Casimir bounds for spins 1 on an 11-site fragment of the face-centred cubic lattice

All 11 sites have spin s = 1. H = Σ J Sᵢ·Sⱼ over 15 bonds:
J = 1 on 1–4, 1–5, 2–3, 2–4, 2–6, 2–7, 4–5, 4–7, 6–7, 6–8, 6–9, 7–9, 9–10, 9–11, 10–11
Bound E₀, the lowest of its 177,147 energies, by splitting H into solvable pieces.

Bounds are rounded outwards (lower ones down, upper ones up). Gaps, the slack and its shares come from the printed numbers.

If H is a sum of pieces, E₀ is at least the sum of their lowest eigenvalues. S(A) sums the spins on the sites A, so S(A)² = Σ s(s+1) + 2Σ Sᵢ·Sⱼ. Two such spins of sizes a and b, coupled to c (written a ⊗ b → c), have S(A)·S(B) = [c(c+1) − a(a+1) − b(b+1)]/2. Images are under the 8 symmetries generated by (10 11), (1 5) and (1 10)(2 6)(3 8)(4 9)(5 11).

Minimizing each bond, E₀ ≥ −15×1×(1 + 1) = −30. That would need S₂·S(3,4,6,7) = −4×2 = −8, below its minimum −5.

A star is a site with some of its neighbours. A linear program shares the couplings among stars:
  0.5 S₂·S(3,4,6,7) ≥ −0.5×1×(4 + 1) = −2.5; likewise S₆·S(2,7,8,9)
  0.5 S₂·S(3,4,7) ≥ −0.5×1×(3 + 1) = −2; likewise S₆·S(7,8,9)
  0.5 S₄·S(1,5,7) ≥ −0.5×1×(3 + 1) = −2; likewise S₉·S(7,10,11)
  0.5 S₁·S(4,5) ≥ −0.5×1×(2 + 1) = −1.5; likewise S₅·S(1,4), S₁₀·S(9,11) and S₁₁·S(9,10)
  0.5 S₇·S(4,9) ≥ −0.5×1×(2 + 1) = −1.5
Pairs in several pieces get their full J: 2×0.5 = 1 on 1–4, 1–5, 2–3, 2–4, 2–6, 2–7, 4–7 (and pairs equivalent by symmetry). So E₀ ≥ −2×2.5 − 2×2 − 2×2 − 4×1.5 − 1.5 = −20.5. No weights do better: ⟨Sᵢ·Sⱼ⟩ = −1.25 on 1–4, 4–5, 9–10, 9–11; −1.75 on 1–5, 10–11; −2 on 2–3, 6–8; −1 on 2–4, 2–6, 2–7, 6–7, 6–9; −1.5 on 4–7, 7–9 obeys all such inequalities at this energy. But it makes S(1,4,5)² = 6 + 2×(−2×1.25 − 1.75) = −2.5, below its minimum 0.

Adding triangles:
  0.5 S(1,4,5)² ≥ 0; likewise S(9,10,11)²
  0.5 S₂·S(3,6) ≥ −0.5×1×(2 + 1) = −1.5; likewise S₆·S(2,8)
  0.5 S(2,4,7)² ≥ 0; likewise S(6,7,9)²
  0.5 S₂·S₃ ≥ −0.5×1×(1 + 1) = −1; likewise S₆·S₈
Pairs in several pieces get their full J: 2×0.5 = 1 on 2–3, 2–6 (and pairs equivalent by symmetry). Subtract the squares' s(s+1) terms, 6×2 = 12. So E₀ ≥ −2×1.5 − 2×1 − 12 = −17. Bicliques such as S(2,7)·S(4,6) gain nothing.

Any state's mean energy bounds E₀ from above. A collinear state with 3, 4, 6, 9 down frustrates 1–5, 2–7, 6–9, 10–11 and gives −11×1 + 4×1 = −7. In a coupled state Sᵢ acts as gᵢS(A) (projection theorem), with g = 1 at first. Joining A to B adds the energy K times the product S(A)·S(B), where K = Σ J gᵢgⱼ over the bonds between them:
  Align S(2,9) to 2: g = 1/2.
  Align S(3,6) to 2: g = 1/2.
  S₁₀ with S₁₁, 1 ⊗ 1 → 0: product (0 − 2 − 2)/2 = −2, K = 1, energy −2.
  S₁ with S₄, 1 ⊗ 1 → 1: product (2 − 2 − 2)/2 = −1, K = 1, energy −1; g scales by 1/2 and 1/2.
  S(2,9) with S₇, 2 ⊗ 1 → 1: product (2 − 6 − 2)/2 = −3, K = 2×1×(1/2) = 1, energy −3; g scales by (6 − 3)/2 = 3/2 and −1/2.
  S(1,4) with S₅, 1 ⊗ 1 → 0: product (0 − 2 − 2)/2 = −2, K = 2×1×(1/2) = 1, energy −2.
  S(2,7,9) with S₈, 1 ⊗ 1 → 2: product (6 − 2 − 2)/2 = 1, K = 0, energy 0; g scales by 1/2 and 1/2.
  S(2,7,8,9) with S(3,6), 2 ⊗ 2 → 0: product (0 − 6 − 6)/2 = −6, K = 3×1×(3/8)×(1/2) + 1×(−1/4)×(1/2) + 1×(1/2)×(1/2) = 0.6875, energy −4.125.
So E₀ ≤ −2×2 − 1 − 3 − 4.125 = −12.125, with S = 0.

method | certified E₀ | relative gap to −13.147
15 bonds | ≥ −30.000 | 128%
+ 59 stars | ≥ −20.500 | 56%
+ 5 triangles | ≥ −17.000 | 29%
+ 2 bicliques | ≥ −17.000 | 29%
+ mixtures of S(A)², S(B)², S(A)·S(B) on pairs, ≤ 6 connected sites, stars or bicliques (<0.1 s) | ≥ −15.049 | 14%
SDP, ⟨O†O⟩ ≥ 0 for O linear in the spins (21 moments, <0.1 s) | ≥ −17.730 | 35%
SDP, O quadratic (442 moments, 0.2 s) | ≥ −13.569 | 3.2%
collinear | ≤ −7.000 | 47%
coupled | ≤ −12.125 | 7.8%
matrix-product state (51 multiplets kept, S = 1, 1 s) | ≤ −13.147 | 0

Uncertified ⟨Sᵢ·Sⱼ⟩, averaged over images, in the matrix-product state (coupled state in brackets): −0.809 (−0.500) on 1–4, −1.000 (−1.500) on 1–5, −1.658 (−1.313) on 2–3, −0.550 (−0.563) on 2–4, −0.994 (−1.125) on 2–6, −0.234 (−0.375) on 2–7, −1.016 (−0.750) on 4–7. The last split's slack, −13.147 + 17 = 3.853, divides among its pieces by how far their means in that state (from unrounded correlations) exceed their minima:
piece | mean | minimum | share with images
0.5 S(2,4,7)² | 1.2 | 0 | 62%
0.5 S(1,4,5)² | 0.38 | 0 | 20%
0.5 S₂·S(3,6) | −1.326 | −1.5 | 9%
0.5 S₂·S₃ | −0.83 | −1 | 9%